Making a bootstrap see the offset charge of a Cooper-pair box with Josephson energy −2 cos φ − 0.25 sin 3φ

An island has H = 4(n − g)² + V in units of e²/2C, with V = −2 cos φ − 0.25 sin 3φ and offset charge g = 0.4. The phase has period 2π, and n = −i d/dφ counts Cooper pairs, with no cut-off. Bound the ground energy E₀.

Bounds, including those on the charging energy, ε and the shift, are rounded outwards (lower ones down, upper ones up). Gaps and percentages come from the printed numbers.

The charging energy is 4n² − 3.2n + 0.64. With u = exp(iφ), n − g has the same commutators as n, so squares alone can't prove more than the ground energy at g = 0. But charges are integers, which makes P = n(n − 1) nonnegative.

Subtracting
  n(n − 1)
leaves the charging energy 3n² − 2.2n + 0.64, which is at least 0.2366 for all real n. Its offset can only raise the energy, so E₀ ≥ 0.2366 + min ε, where ε is the local energy of any exp F under 3n² + V. Take
  F = 0.41 cos φ + 0.01 sin 3φ
  ∂F = −0.41 sin φ + 0.03 cos 3φ
  ε = −0.2535 − 0.77 cos φ + 0.25215 cos 2φ − 0.0369 sin 2φ + 0.02 sin 3φ + 0.0369 sin 4φ − 0.00135 cos 6φ
A sum of squares proves ε ≥ −0.84, so E₀ ≥ −0.6034.

Level L imposes ⟨O†O⟩ ≥ 0 on products of up to L of V's exponentials, or up to L − 1 and one charge, and ⟨O†PO⟩ ≥ 0 on products of up to L − 1. The duals are checked exactly. The gap is the distance to the best upper bound, relative to the shift E₀(g) − E₀(0) ≈ 0.301.

L | free moments | lower bound without P | with P | gap | seconds
1 | 16 | −0.68 | −0.48 | 1.1 | 0.02
2 | 50 | −0.4562 | −0.1607 | 0.020 | 0.2
3 | 86 | −0.45606145 | −0.15469918 | 2.0×10⁻⁶ | 0.7

A trial state with |n| ≤ 30 gives E₀ ≤ −0.15469857. At g = 0, the last bound without P and a similar trial state put E₀(0) in [−0.45606145, −0.45606143], so the shift lies in [0.30136225, 0.30136288]. At level 2 the heaviest term with P is about 1.7 O†PO, with O ≈ 1 − 0.7i − 0.1u + 0.1iu − 0.1u⁻¹ + 0.1iu⁻¹, rounded to tenths and without any smaller terms.

kept at level 2 (selected cases) | lower bound | part of the full gain
no P | −0.4562 | 0%
only ⟨P⟩ ≥ 0 | −0.2973 | 53.8%
everything | −0.1607 | 100%

The last optimum without P has ⟨n⟩ = g and ⟨n(n − 1)⟩ = −0.14, which no integer charge allows.

As the offset varies:

g | E₀, from level 2 and a trial state
0.1 | [−0.4335, −0.4303]
0.2 | [−0.3625, −0.3577]
0.3 | [−0.2601, −0.2543]
0.5 | [−0.1150, −0.1112]